Weighted clusters for the spin-1/2 J–Q model on the simplex-decorated kagome lattice, J = (0.3, 0.2, 1, 1), Q = 1

Spins 1/2 sit on the infinite kagome lattice with every site replaced by a fully connected group of sites, one for each of its bonds. Its 2D cell has twelve sites (A1 to A12), and A6(−1,1) is A6 shifted by (−1,1) cells. Each cell's 24 bonds form four symmetry classes:
class 1, J₁ = 0.3: A1–A3, A2–A5, A4–A8, A6–A12, A7–A10, A9–A11 (making dimers)
class 2, J₂ = 0.2: A1–A5, A2–A3, A4–A6, A7–A9, A8–A12, A10–A11 (making dimers)
class 3, J₃ = 1: A1–A2, A3–A5, A4–A12, A6–A8, A7–A11, A9–A10 (making dimers)
class 4, J₄ = 1: A1–A7, A2–A6(−1,1), A3–A4, A5–A9(0,1), A8–A10, A11–A12(−1,0) (making dimers)
H = Σ J Sᵢ·Sⱼ − Q Σ R counts each bond once, with Q = 1 and ħ = 1. Each cell has a term R on the rings A1–A2–A5–A3, A4–A8–A6–A12 and A7–A10–A9–A11. On a ring 1–2–3–4, R = Π₁₂Π₃₄ + Π₁₄Π₂₃, with the singlet projector Πᵢⱼ = 1/4 − Sᵢ·Sⱼ. Bound the ground-state energy per site, e.

Bounds are rounded outwards (lower ones down, upper ones up). Gaps and percentages come from the printed numbers.

Let c₁, c₂, c₃, c₄ be the means of ⟨S·S⟩ over each class and r that of ⟨R⟩ over the rings. Then e = 0.15 c₁ + 0.1 c₂ + 0.5 c₃ + 0.5 c₄ − 0.25 r. One bond has S·S = −3/4, 1/4 at total spin 0, 1, with levels −0.225, 0.075 in class 1; −0.15, 0.05 in class 2; −0.75, 0.25 in classes 3 and 4. R lies between 0 and 3/2. Term by term, e ≥ −(1/2) × 0.225 − (1/2) × 0.15 − 0.75 − (1/4) × 1.5 = −1.3125.

Any state bounds e from above. These repeat a unit along the given cell vectors, perhaps with commuting or disjoint gates on top, so that interval arithmetic can evaluate them on the infinite lattice.
optimized unit | repeated by | e ≤
twelve unentangled spins | (1,0) (0,1) | −0.3875 + 10⁻⁶
two 12-site clusters | (1,0) (1,−2) | −0.7112
one 12-site cluster joined by three 4-site gates | (1,0) (0,1) | −0.7392

For Anderson's cluster bound, spread one cell's total couplings, 1.8 for c₁, 1.2 for c₂, 6 for c₃, 6 for c₄ and −3 for r, over the matching terms in a cluster, to make an operator W. Averaged over its symmetry copies, ⟨W⟩ = 12e in the ground state, so e ≥ λ/12 for its lowest eigenvalue λ. The weights can be tuned, and other terms added with weights that cancel over equivalent places, since neither changes that average. These are six of 48 clusters tried with tuned weights, each the best trade-off of bound and simplicity in its size range, except V, picked as a weaker contrast:
I, a class-2 bond with its four neighbours: A1, A5, A2, A3, A7, A9(0,1)
II, A1 with its four neighbours and four further sites: A1, A3, A2, A5, A7, A10, A11, A4, A6(−1,1)
III, a class-4 bond with its six neighbours and two further sites: A1, A7, A3, A10, A2, A11, A5, A9, A12(−1,0), A6(−1,1)
IV, a class-3 bond with its four neighbours and six further sites: A1, A2, A3, A5, A7, A6(−1,1), A10, A12(−1,1), A11, A8(−1,1), A9, A4(−1,1)
V, a hexagon with its six neighbours: A1, A3, A4, A8, A10, A7, A2, A5, A6, A9, A11, A12
VI, a tetrahedron with its four neighbours and eight further sites: A1, A2, A3, A5, A4, A7, A9(0,1), A6(−1,1), A8, A10, A11(0,1), A12(−1,1), A11, A12, A10(0,1), A8(−1,1)

The table has certified lower bounds on e, with the number of free weights in brackets. The gap is from a row's best bound to the best trial state's energy, relative to 0.7080, that state's depth below the infinite-temperature energy −0.03125.
cluster | sites | bonds by class | equal weights | tuned weights | added pair terms | added four-site terms | gap | seconds
I | 6 | 2+2+2+2 | −0.7726 | −0.7693 (1) | none free | none free | 4.3% | <0.1
II | 9 | 3+3+3+3 | −0.7620 | −0.7524 (8) | −0.7490 (20) | −0.7480 (92) | 1.2% | 2
III | 10 | 4+4+4+3 | −0.7963 | −0.7511 (4) | −0.7491 (7) | −0.7490 (25) | 1.4% | 0.3
IV | 12 | 6+6+6+2 | −0.8005 | −0.7506 (8) | −0.7480 (14) | not run | 1.2% | 1
V | 12 | 6+6+6+3 | −0.7684 | −0.7651 (1) | none free | none free | 3.7% | 0.3
VI | 16 | 6+6+6+6 | −0.8690 | −0.7465 (4) | −0.7459 (11) | not run | 0.95% | 19
On VI, tuned weights close 94% of the gap from −0.8690 and added pair terms 0.46%. The 9 sites of II beat the 12 of V by 0.0171.

Number the sites of III from 1 to 10. Each row's terms share its weight evenly.
for | terms | equal weight | mean in a ground state of that W | tuned weight
c₁ | 1–3, 2–4 | 0.9 | −0.178 | 1.4
c₁ | 5–7, 6–8 | 0.9 | −0.168 | 0.4
c₂ | 1–7, 2–8 | 0.6 | 0.140 | −1.9
c₂ | 3–5, 4–6 | 0.6 | 0.132 | 3.1
c₃ | 1–5, 2–6 | 3 | −0.521 | 8.9
c₃ | 3–7, 4–8 | 3 | −0.711 | −2.9
c₄ | 1–2 | 2 | −0.308 | 3.6
c₄ | 5–10, 6–9 | 4 | −0.423 | 2.4
r | 1–5–7–3, 2–4–8–6 | −3 | 1.133 | −3
Equal weights let c₃ be −0.711 on 3–7 but −0.521 on the equivalent 1–5. Tuning gives these two terms the weights −1.5 and 4.5, and both means become −0.650 in a mixture of the tuned W's lowest states. For total Sᶻ = 0, 1, 2, 3, 4, W's lowest levels are −9.0130, −8.9631, −8.6719, −8.1244, −3.4347, and no other sector goes below the least of them. With these rounded weights, interval Cholesky factorization proves W ≥ −9.0130, so e ≥ −0.7511.

That optimum still tells apart operators that the lattice makes equivalent. Added terms equalize the set below, the best of up to four tried, using one of the three further free weights.
added terms | mean beforehand | weight
S·S on 1–4, 2–3 | 0.075 | −0.6
S·S on 7–10, 8–9 | 0.130 | 0.6
The nine earlier weights are now 1.2, 0.6, 0.2, 1, 9.4, −3.4, 3.2, 2.8, −3. With this rounding, W ≥ −8.9898, so e ≥ −0.7492, a gain of 0.0019. The table's −0.7491 comes from a separate certificate, with all seven free weights tuned to seven decimals.

The best lower bound is the table's entry for VI with added pair terms, whose certificate isn't printed. So −0.7459 ≤ e ≤ −0.7392, which is 0.3517 to 0.3584 below the unentangled state's −0.3875. Diagonalizing 12 sites with periods (1,0) (0,1) gives an uncertified −0.7460, which the lower bound rules out for the infinite lattice.
uncertified mean | optimum of cluster VI | best trial state | difference × coefficient in e
c₁ | −0.2234 | −0.2029 | 0.0031
c₂ | 0.1684 | 0.1559 | −0.0013
c₃ | −0.6641 | −0.6833 | −0.0096
c₄ | −0.1252 | −0.0870 | 0.0191
r | 1.3382 | 1.3572 | −0.0048
The last column adds up to 0.0065, which differs from cluster VI's gap of 0.0067 owing to rounding.

Retuning cluster IV, without added terms, at other values of Q gives these bounds, beside some of its uncertified means:
Q | e ≥ | r
0.25 | −0.5229 | 0.99
0.5 | −0.5914 | 1.18
0.75 | −0.6687 | 1.28
1.25 | −0.8355 | 1.37
1.5 | −0.9222 | 1.40
2 | −1.0993 | 1.43
Used as a trial state at another Q, the original ground state has energy e + (−0.25 r)(Q − 1), which can't be below that row's bound. Since e ≤ −0.7392, Q = 2 gives r ≤ (−1.0993 + 0.7392)/(−0.25) ≤ 1.441 and Q = 0.5 gives r ≥ (−0.5914 + 0.7392)/0.125 ≥ 1.182.